A Landau-level droplet of six bosons at L = 20 with V₀, V₂ and V₄ repulsion: bounds from smaller clusters

Six bosons in the plane are restricted to one Landau level, with orbitals of angular momentum 0, 1, 2, … and total angular momentum L = 20, which leaves 282 states. A pair of relative angular momentum m (even) has the energy V_m = 1 at m = 0, 0.5 at m = 2, 0.25 at m = 4 and 0 beyond. Bound the least interaction energy E.

Bounds are rounded outwards (lower ones down, upper ones up), the certificate's constant down, and the first term of each S(x) up. Gaps come from the printed numbers.

The energy is Σ V_m n_m, where n_m ≥ 0 is the mean number of pairs with that m, so conditions on the n_m bound it from below. The m of the 15 pairs sum to 6/2 times the part of L that isn't in the centre of mass, so Σ m n_m ≤ 6·20/2 = 60, a mean m ≤ 4. The optimum, on the convex hull of V_m, is n₂ = 7.5 and n₆ = 7.5, with V₂ = 0.5 and V₆ = 0, so E ≥ 7.5·0.5 + 7.5·0 → 3.75.

The guiding-centre structure factor at wave number √x is a mean square. Averaged over directions, that says S(x) = 3 exp(x/2) + Σ n_m L_m(x) ≥ 0, with Laguerre's L_m. With the first term rounded up, that optimum has S(0.8) ≈ 4.48 + 7.5·(−0.280) + 7.5·(−0.467) ≈ −1.1. Imposing it at 19 points up to x = 5 gives 3.98, at n₀ ≈ 0.944, n₂ ≈ 6.08 and n₆ ≈ 7.97 (rounded afterwards). The rounded certificate is V_m ≥ 0.7884 − 0.115 m + 0.211 L_m(0.8) for m = 0, 2, …, 20, so E ≥ 15·0.7884 − 0.115·60 − 0.211·4.48 ≥ 3.98.

Clusters give another bound. Let e_k(M) be the least energy of k particles with angular momentum M. Any k of the six have the same energy per pair as the whole, and a mean internal M ≤ 20(k − 1)/5, so the lower convex hull of e_k over all M ≤ 20 bounds that energy. Only M near the mean are listed, but the hull also takes in the others, bounded by diagonalization or by the hull for k − 1.
k = 3, mean M ≤ 8: for M = 3 to 13, e₃ ≥ 1.875, 1.7812, 1.5468, 1.125, 1.1249, 0.8437, 0.5856, 0.5856, 0.5833, 0.2267, 0.2267. The hull rests on M = 6 and 9, so E ≥ (15/3)·[(1/3)·1.125 + (2/3)·0.5856] ≥ 3.82.
k = 4, mean M ≤ 12: for M = 7 to 17, e₄ ≥ 3.0937, 2.683, 2.4776, 2.3307, 2.0061, 1.669, 1.669, 1.4866, 1.2941, 1.0911, 1.0911. The hull rests on M = 12, so E ≥ (15/6)·1.669 ≥ 4.17.
k = 5, mean M ≤ 16: for M = 11 to 20, e₅ ≥ 4.608, 4.1431, 3.9906, 3.6121, 3.2369, 3.2259, 3.0476, 2.6609, 2.6041, 2.301. The hull rests on M = 15 and 18, so E ≥ (15/10)·[(2/3)·3.2369 + (1/3)·2.6609] ≥ 4.56.

From above, the best single configuration, in the orbitals 0¹ 4⁵ (exponents are occupations), has n₀, n₂, …, n₁₄ ≈ 3.36, 5.31, 2.03, 1.56, 2.73, 0, 0, 0 and, from all its unrounded n_m, E ≤ 6.53. Diagonalization gives 2.16, 4.57, 1.69, 4.81, 1.34, 0.32, 0.10, 0.004 and E ≤ 4.87.
bound | largest matrix | E ≥ | gap/4.87 | time
pairs | 1 | 3.75 | 23% | –
pairs and S(x) | 1 | 3.98 | 18% | 4 ms
k = 3 | 21 | 3.82 | 22% | 20 ms
k = 4 | 72 | 4.17 | 14% | 20 ms
k = 5 | 192 | 4.56 | 6.4% | 30 ms

For L = 17 to 22, the best of these methods, rerun at each L, put E in [5.48, 5.73], [5.12, 5.24], [4.79, 5.24], [4.56, 4.87], [4.33, 4.61], [4.10, 4.35]. So it falls strictly on reaching L = 18, where the lowest state can't be a centre-of-mass excitation.